Pairing of 13 active electrons in levels of a ring: quasi-spin bounds

Above four frozen levels, the model keeps six levels (m=±4, m=±5, m=±6, m=±7, m=±8, m=±9) at ε = 0, 9, 20, 33, 48, 65 (in model units), with room for 2, 2, 2, 2, 2, 2 time-reversed pairs. Of the 13 electrons, one in m=±8 stays unpaired (seniority 1), and its fixed energy 48 is left out. With p_j pairs in level j, and S₊ = Σ S_j₊ creating a pair in any state,
H = 18 p₂ + 40 p₃ + 66 p₄ + 96 p₅ + 130 p₆ − G S₊S₋, G = 15.
Bound the lowest energy E in this sector.

Bounds are rounded outwards (lower ones down, upper ones up), and the terms that go into them to the safe side. Gaps come from the printed numbers, unless stated otherwise.

Blocking leaves Ω = 2, 2, 2, 2, 1, 2 places for 6 pairs. The levels are quasi-spins 1, 1, 1, 1, 1/2, 1, with S_j₊S_j₋ = p_j(Ω_j − p_j + 1). The Fermi sea p = (2, 2, 2, 0, 0, 0) gives E ≤ 116 − 15·(2·1 + 2·1 + 2·1) = 26. The total quasi-spin is ≤ 11/2, so its Casimir gives S₊S₋ ≤ 6·6 = 36 and E ≥ 116 − 15·36 = −424. The state φ that attains 36 fills each level to 6/11, and has energy (6/11)·604 − 540 ≤ −210.5.

Cauchy–Schwarz. Here the hole ordering S₊S₋ = S₋S₊ + 1 does better. With weights w = 0.14, 0.16, 0.18, 0.2, 0.13, 0.19 of sum 1, S₋S₊ ≤ Σ S_j₋S_j₊/w_j, so H ≥ Σ f_j(p_j) − 15 with convex f_j:
f₁ = −(15/0.14)(p + 1)(2 − p), increments 0, 214.3
f₂ = 18 p − (15/0.16)(p + 1)(2 − p), increments 18.0, 205.5
f₃ = 40 p − (15/0.18)(p + 1)(2 − p), increments 40.0, 206.7
f₄ = 66 p − (15/0.2)(p + 1)(2 − p), increments 66.0, 216.0
f₅ = 96 p − (15/0.13)(p + 1)(1 − p), increments 211.4
f₆ = 130 p − (15/0.19)(p + 1)(2 − p), increments 130.0, 287.9
The 6 smallest increments end at 205.5 (next: 206.7) and give p = (1, 2, 1, 1, 0, 1), so E ≥ −214.29 + 36 − 126.67 − 84 − 115.39 − 27.9 − 15 ≥ −547.3.

Pair vibrations (RPA). Close the lowest three levels, with six pairs and energy 116. Let b = S_j₋/√Ω_j above and S_j₊/√Ω_j below. Then b†b is at most the number of excitations and [b, b†] ≤ 1, so Bogoliubov's sum of squares for true bosons, if stable, still bounds H from below. Give the bosons the coupling 2.2, and bound the other 12.8 of G by the Casimir. The modes solve
2/z + 2/(z − 18) + 2/(z − 40) + 2/(66 − z) + 1/(96 − z) + 2/(130 − z) = 1/2.2.
At z = 52.13 the left side is at most 0.038366 + 0.058600 + 0.164881 + 0.144197 + 0.022795 + 0.025684 < 1/2.2, so this chemical potential is stable, and the roots below that are ≤ 3.41, 22.93 and 52.13. Their shifts from the closed levels give the zero-point energy, so E ≥ 116 − (3.41 − 0) − (22.93 − 18) − (52.13 − 40) − 12.8·36 ≥ −365.3.

Two-level pieces. Write H as a sum of five pieces, each with one step of the spectrum and a share of G, so that E is at least the sum of their minima. With q pairs above level k, a piece is tridiagonal in q, for two quasi-spins that Perron–Frobenius makes maximal.
k | piece | quasi-spins | q | lowest ≥
1 | 18 q − 1.5 S₊S₋ | 1, 9/2 | 4 to 6 | 27.31
2 | 22 q − 2.85 S₊S₋ | 2, 7/2 | 2 to 6 | −28.92
3 | 26 q − 3.6 S₊S₋ | 3, 5/2 | 0 to 5 | −71.52
4 | 30 q − 3.75 S₊S₋ | 4, 3/2 | 0 to 3 | −98.86
5 | 34 q − 3.3 S₊S₋ | 9/2, 1 | 0 to 2 | −95.08
Piece 1 has diagonal (33, 49.5, 72) and off-diagonal −1.5·(√50, √48). Shifted by −27.31, its pivots are 5.69, 2.42, 0.034 > 0.
Piece 4 has diagonal (−67.5, −56.25, −30, 11.25) and off-diagonal −3.75·(√54, √80, √60). Shifted by 98.86, its pivots are 31.4, 18.4, 7.70, 0.57 > 0.
Piece 5 has diagonal (−79.2, −55.1, −17.8) and off-diagonal −3.3·(√48, √50). Shifted by 95.08, its pivots are 15.9, 7.06, 0.19 > 0.
Summing all five, E ≥ −267.1.

Barta. No off-diagonal element of H is positive, so E is at least the least local energy Hψ/ψ of any ψ > 0. With the amplitude Π x_j^p_j on each placement of the 6 pairs, Hψ/ψ = Σ 2ε_j p_j − G[6 + (Σ p_j/x_j)(Σ (Ω_j − p_j) x_j)]. For x = 1, 0.925, 0.827, 0.685, 0.558, 0.493, the five lowest of the 96 fillings p and the highest are
(0, 0, 1, 2, 1, 2): 528 − 15·(6 + 9.9779·4.677) ≥ −262.0
(1, 0, 0, 2, 1, 2): 488 − 15·(6 + 9.769·4.504) ≥ −262.0
(2, 2, 0, 1, 1, 0): 198 − 15·(6 + 7.4142·3.325) ≥ −261.8
(2, 2, 0, 2, 0, 0): 168 − 15·(6 + 7.082·3.198) ≥ −261.8
(2, 2, 2, 0, 0, 0): 116 − 15·(6 + 6.581·2.914) ≥ −261.7
(0, 2, 2, 0, 0, 2): 376 − 15·(6 + 8.638·3.928) ≥ −223.0
So E ≥ −262.0.

The projected BCS state (S₁₊ + 0.9 S₂₊ + 0.79 S₃₊ + 0.67 S₄₊ + 0.55 S₅₊ + 0.45 S₆₊)⁶|blocked⟩/6! has a squared norm of about 13.2, the t⁶ coefficient of (1 + t)² (1 + 0.81 t)² (1 + 0.6241 t)² (1 + 0.4489 t)² (1 + 0.3025 t) (1 + 0.2025 t)². It has ⟨p⟩ ≈ 1.43, 1.34, 1.20, 1.02, 0.403, 0.605 and, from unrounded values, Σ 2ε_j⟨p_j⟩ ≤ 256.9219 and ⟨S₊S₋⟩ ≥ 33.607122, so E ≤ 256.9219 − 15·33.607122 ≤ −247.184. Barta's least and greatest local energies Hψ/ψ for a converged ψ > 0 (96 components, 20 ms) give −247.244 ≤ E ≤ −247.243, with ⟨p⟩ ≈ 1.43, 1.34, 1.20, 1.02, 0.405, 0.609. That upper bound is a gain of 273.243 on the sea, of which this projected state misses 0.022%.

The column G = 15 gives the gap from each lower bound above to −247.243, as a share of that gain. The other two use their own gains, and retuned, unrounded bounds.
method | G = 3.75 | G = 15 | G = 60 | time
Casimir | 636% | 65% | 13% | <1 ms
Cauchy–Schwarz | 469% | 110% | 75% | 40 ms
bosons | 252% | 43% | 9.1% | 0.2 s
two-level pieces | 135% | 7.3% | 0.34% | 70 ms
Barta | 87% | 5.4% | 0.27% | 20 ms